Certified correlations of the spin-½ Heisenberg J₁–J₂–J₃ chain

Each site n ∈ ℤ has a spin Sₙ of length ½ (ħ = 1), and

H = Σₙ [Sₙ·Sₙ₊₁ + Sₙ·Sₙ₊₂ + 0.5 Sₙ·Sₙ₊₃].

Bound the mean of O = Sₙ·Sₙ₊₃, averaged over n, in every ground state, and then other correlations.

Bounds, including those on probabilities, are rounded outwards (lower ones down, upper ones up). Widths and probabilities come from the printed bounds.

The spectrum of O runs from −0.75 to 0.25. A matrix-product state of bond dimension χ = 48 has energy at most U = −0.4604 per site. A ground state of H is a trial state for H + tΣₙO, so if that operator's energy is at least L(t), then t⟨O⟩ ≥ L(t) − U.

For t = 0.5, that operator is the sum of the translates of

K = 0.5 S₁·S₂ + 0.5 S₃·S₄ + 0.5 S₁·S₃ + 0.5 S₂·S₄ + S₁·S₄.

For total spin 0, with S₁ + S₂ of length 0 or 1, the matrix is [[−3/4, 0], [0, −3/4]]. The sectors of K begin at −0.75 for total spin 0, −0.75 for 1 and 0.75 for 2. So ⟨O⟩ ≥ (−0.75 + 0.4604)/0.5 ≥ −0.580.

For t = −0.5, take

K = 0.17 S₁·S₂ + 0.33 S₂·S₃ + 0.33 S₃·S₄ + 0.17 S₄·S₅ + 0.49 S₁·S₃ + 0.02 S₂·S₄ + 0.49 S₃·S₅.

The sectors of K begin at −(83 + √613)/200 ≈ −0.539 for total spin ½, −0.537 for 3/2 and 0.5 for 5/2. So ⟨O⟩ ≤ (−0.539 + 0.4604)/(−0.5) ≤ 0.158.

Averaged over translations, any state's density matrix on S₁…S₉ has equal marginals on its first and last eight spins. Minimizing the energy over all such matrices, at round values of t picked with hindsight from the optimization below, gives:

t | L(t) | ⟨O⟩
−1 | −0.588 | ≤ 0.128
−0.5 | −0.502 | ≤ 0.084
−0.2 | −0.4805 | ≤ 0.101
0.1 | −0.4778 | ≥ −0.174
0.2 | −0.4876 | ≥ −0.136
0.5 | −0.580 | ≥ −0.240

With t optimized for each side, and shown rounded, the interval closes as follows. Each row rests on separate certificates, which are not printed. Widths are fractions of the operator's spectral range.

cluster | L(0) | best t (lower, upper) | ⟨O⟩ | width | time
S₁…S₄ | −0.75001 | 0.50, −2.034 | −0.580 to 0.226 | 81% | 0.03 s
S₁…S₅ | −0.552 | 0.317, −0.4647 | −0.489 to 0.155 | 64% | 0.04 s
S₁…S₆ | −0.506 | 0.183, −0.663 | −0.304 to 0.139 | 44% | 0.06 s
S₁…S₇ | −0.505 | 0.20352, −0.558 | −0.203 to 0.103 | 31% | 0.07 s
S₁…S₈ | −0.505 | 0.237, −0.58 | −0.175 to 0.100 | 28% | 0.1 s
S₁…S₉ | −0.478 | 0.165, −0.39 | −0.134 to 0.069 | 20% | 0.4 s

Without any U, S₁…S₉ allows −0.501 to 0.25; with U = −0.24999 (χ = 1), −0.501 to 0.25; with U = −0.387 (χ = 2), −0.371 to 0.197; with U = −0.448 (χ = 4), −0.196 to 0.099; with U = −0.4579 (χ = 8), −0.148 to 0.075.

The same method bounds other means. The last two columns, from the density matrix that gives L(0) and from the trial state, are uncertified.

operator | spectral range | proved on S₁…S₉ | width | at L(0) | trial state
Sₙ·Sₙ₊₁ | 1 | −0.162 to 0.027 | 19% | −0.040 | −0.060
Sₙ·Sₙ₊₂ | 1 | −0.468 to −0.307 | 16% | −0.437 | −0.395
Sₙ·Sₙ₊₃ | 1 | −0.134 to 0.069 | 20% | 0.0001 | −0.011
Sₙ·Sₙ₊₄ | 1 | 0.115 to 0.239 | 12% | 0.197 | 0.160
Sₙ·Sₙ₊₅ | 1 | −0.069 to 0.167 | 24% | 0.015 | 0.017
Sₙ·Sₙ₊₆ | 1 | −0.330 to −0.052 | 28% | −0.200 | −0.115
Sₙ·Sₙ₊₇ | 1 | −0.342 to 0.121 | 46% | −0.129 | −0.014

These averages over n have consequences. The spins Sₙ and Sₙ₊₂ are entangled for at least some n, as −0.307 < −0.25, the limit for separable states, and form a singlet with mean probability 55.7 to 71.8%. The signs of ⟨Sₙ·Sₙ₊₁⟩, ⟨Sₙ·Sₙ₊₃⟩, ⟨Sₙ·Sₙ₊₅⟩ and ⟨Sₙ·Sₙ₊₇⟩ stay open.